Quantum Max Cut on a graph with 7 vertices and 12 edges

On 7 qubits, hᵢⱼ = (1 − SWAPᵢⱼ)/2 projects on a singlet. Bound the top eigenvalue λ of Σ hᵢⱼ over the 12 edges 1–2, 1–7, 2–3, 2–4, 3–4, 3–7, 4–5, 4–6, 4–7, 5–6, 5–7, 6–7.

Bounds are rounded outwards (lower ones down, upper ones up). Percentages come from the printed bounds, and the share of λ that the matching achieves is rounded down.

Any state's score bounds λ from below. A maximum cut, {1,3,5,6} | {2,4,7}, misses 2–4, 4–7, 5–6, and scores 9/2 as a product state. Singlets on the matching 2–3, 4–6, 5–7 leave 1/4 on the other edges, and score 3 + 9/4 = 5.25.

From above, a star of d edges has Σh ≤ (d+1)/2, so the positive parts of 2⟨h⟩ − 1 form a fractional matching. Its dual, yᵢ + yⱼ ≥ 1 with y = 1/2 on every vertex, gives λ ≤ (12 + 3.5)/2 = 7.75.

Squares of Hermitian operators are nonnegative, and expand by h² = h and {hᵢⱼ, hᵢₖ} = (hᵢⱼ + hᵢₖ − hⱼₖ)/2.
  (5 − 4h₁₂ − 3h₁₇)² = 25 − 18h₁₂ − 15h₁₇ − 6h₂₇, weight 9
  (9 − 6h₁₂ − 4(h₂₃ + h₂₄))² = 81 − 48h₁₂ − 36(h₂₃ + h₂₄) − 12(h₁₃ + h₁₄) − 8h₃₄, weight 3
  (9 − 2h₁₇ − 4(h₃₇ + h₄₇ + h₅₇ + h₆₇))² = 81 − 16h₁₇ − 28(h₃₇ + h₄₇ + h₅₇ + h₆₇) − 4(h₁₃ + h₁₄ + h₁₅ + h₁₆) − 8(h₃₄ + h₃₅ + h₃₆ + h₄₅ + h₄₆ + h₅₆), weight 11
  (3 − 2(h₂₃ + h₂₄ + h₃₄))² = 9 − 6(h₂₃ + h₂₄ + h₃₄), weight 33
  (3 − 2(h₄₅ + h₄₆ + h₅₆))² = 9 − 6(h₄₅ + h₄₆ + h₅₆), weight 37
The weighted sum is ≥ 0, with constant 9×25 + 3×81 + 11×81 + 33×9 + 37×9 = 1989. Dropping non-edges, each coefficient of −h should reach 308:
  1–2: 9×18 + 3×48 = 306, short by 2
  1–7: 9×15 + 11×16 = 311
  2–3: 3×36 + 33×6 = 306, short by 2
  2–4: 3×36 + 33×6 = 306, short by 2
  3–4: 3×8 + 11×8 + 33×6 = 310
  3–7: 11×28 = 308
  4–5, 4–6: 11×8 + 37×6 = 310
  4–7: 11×28 = 308
  5–6: 11×8 + 37×6 = 310
  5–7, 6–7: 11×28 = 308
Since h ≤ 1, λ ≤ (1989 + 6)/308 < 6.4773.

Diagonalization certifies 6.03923 ≤ λ ≤ 6.03924. Measured from the lower end, the stars are 28% off and these squares 7.3%. At level k of a hierarchy, a semidefinite program finds the best sum of squares of degree-k polynomials in Paulis or swaps:
  Pauli level 1 (16 moments): λ ≤ 7.7783, 29% off
  swap level 1 (81 moments): λ ≤ 6.1171, 1.3% off
  Pauli level 2 (81 moments): λ ≤ 6.0745, 0.58% off
  swap level 2 (141 moments, 0.8 s): λ ≤ 6.03924, <0.001% off

Uncertified ⟨h⟩ at swap level 1 (in brackets, the top eigenstate), for one edge of each symmetry class: 0.80 (0.83) on 1–2, 0.61 (0.58) on 1–7, 0.59 (0.63) on 2–3, 0.38 (0.22) on 2–4, 0.44 (0.48) on 3–4, 0.63 (0.66) on 3–7, 0.59 (0.72) on 4–5, 0.22 (0.07) on 4–7, 0.30 (0.00) on 5–6, 0.48 (0.57) on 5–7. The relaxation puts 7.536 on the 21 pairs within {1…7}, where a total spin ≥ 1/2 allows (7 − 1)(7 + 3)/8 = 7.5. That constraint alone gives 6.1158, closing 2% of the gap.

Total spin 7/2 scores 0. For each lower total spin S, the top eigenvalue, and its bound from swap level 1 with ⟨hS²⟩ = S(S+1)⟨h⟩ imposed:
  S = 5/2, irrep [6,1], dimension 7 − 1 = 6: 3.192; bound 3.193
  S = 3/2, irrep [5,2], dimension 21 − 7 = 14: 5.257; bound 5.283
  S = 1/2, irrep [4,3], dimension 35 − 21 = 14: 6.039; bound 6.106
Only S = 1/2 has a bound reaching λ.

By the printed squares alone, the matching achieves 5.25/6.4773 ≥ 81.0% of λ.